Diffusion coefficient of an exclusion process with longer or concerted jumps

Each site of an infinite chain is empty (0) or holds a particle (1). Strings of adjacent sites change at these rates:
0100 ⇌ 0010: 4 both ways
0101 ⇌ 0011: 1 both ways
1100 ⇌ 1010: 1 both ways
1110 ⇌ 0111: 1 both ways
In equilibrium the sites are independent, and 0, 1 have probabilities 2/3, 1/3. Particles are conserved, so there is no gap: if nothing else is conserved, hydrodynamics predicts that a wave of small wave number k relaxes at the rate Dk². Bound the Green–Kubo coefficient D.

Bounds are rounded outwards (lower ones down, upper ones up). Percentages come from the printed bounds, and the one after “at least” is rounded down.

The density is 1/3, and the particle number's variance per site is χ = 2/9. By the Varadhan–Spohn formula, Dχ is the infimum of ΣPc(d + δG)². The sum is over the forward moves, of probability P, rate c and particle displacement d, and δG is the change in any weighted count G of local patterns. G = 0 gives Dχ ≤ (8/81)(4) + (4/81) + (4/81) + (2/81)(9) = 58/81, so D ≤ 29/9.

Upper bounds. Let N count a pattern, with * for any site. Scaling one count optimally removes b²/A, where b = ΣPc·d·δG and A = ΣPc·δG². For G = N(1*11) − N(11*1), the flux Pc splits by (d, δG) as (1, −1): 320/6561, (1, 0): 2344/6561, (1, 1): 544/6561, (1, 2): 32/6561, (3, −2): 32/59049, (3, −1): 304/59049, (3, 0): 262/19683, (3, 1): 304/59049, (3, 2): 32/59049. The distinct gains from a pattern of up to 4 sites that contains no 0, alone or less its mirror image:
G | b | A | D ≤
N(1*11) | 16/729 | 584/6561 | 3.198
N(1*11) − N(11*1) | 32/729 | 1088/6561 | 3.170

Lower bounds. Take other reversible rates a, of either sign, on the same moves, such that forward minus backward rates in a window equal h(window less its last site) − h(window less its first). Then ΣPa·δG = 0 for every G, and Cauchy–Schwarz gives Dχ ≥ (ΣPad)²/Σ(Pa²/c).
With each rule padded to 4 sites, take a = 2 for 0100→0010, 1 for 0101→0011, 1 for 1100→1010, 2 for 1110→0111. Then h = 2[*1*] − [*11] + [1*1] − [11*] + 2[111], where brackets test a pattern. So Dχ ≥ (4/9)²/(8/27), and D ≥ 3.
With each rule padded to 6 sites, take a = 7 for 001000→000100, 6 for 001001→000101, 6 for 101000→100100, 5 for 101001→100101, 3 for 001010→000110, 3 for 001011→000111, 2 for 101010→100110, 2 for 101011→100111, 3 for 011000→010100, 2 for 011001→010101, 3 for 111000→110100, 2 for 111001→110101, 6 for 011100→001110, 6 for 011101→001111, 6 for 111100→101110, 6 for 111101→101111. Then h = 7[**1**] − [**1*1] − 4[**11*] + [**111] + [*1**1] + 3[*1*1*] − [*1*11] − 4[*11**] + 7[*111*] + [1**1*] − [1*1**] − [11*1*] + [111**]. So Dχ ≥ (4/3)²/(1906/729), and D ≥ 3.059.

Optimizing over all patterns, or all such rates, within a window:
sites | independent choices of a | D ≥ | D ≤ | seconds
2 | – | – | 3.223 | <0.01
3 | – | – | 3.223 | <0.01
4 | 2 | 3.000 | 3.170 | <0.01
5 | – | – | 3.1580 | 0.02
6 | 4 | 3.065 | 3.1550 | 0.07
7 | – | – | 3.1541 | 0.3
8 | 9 | 3.139 | 3.1537 | 1
10 | 29 | 3.1494 | – | 1

So 3.1494 ≤ D ≤ 3.1537, a width of 0.14% of the upper bound. The uncorrelated estimate G = 0 is too high by at least 2.1%. With the same rates at other densities (a on 8 sites, G on 7):
density | bound from G = 0 | D ≥ | D ≤
1/19 | 3.715 | 3.708 | 3.710
1/7 | 3.368 | 3.334 | 3.342
3/5 | 4.360 | 4.291 | 4.301
9/11 | 6.455 | 6.433 | 6.437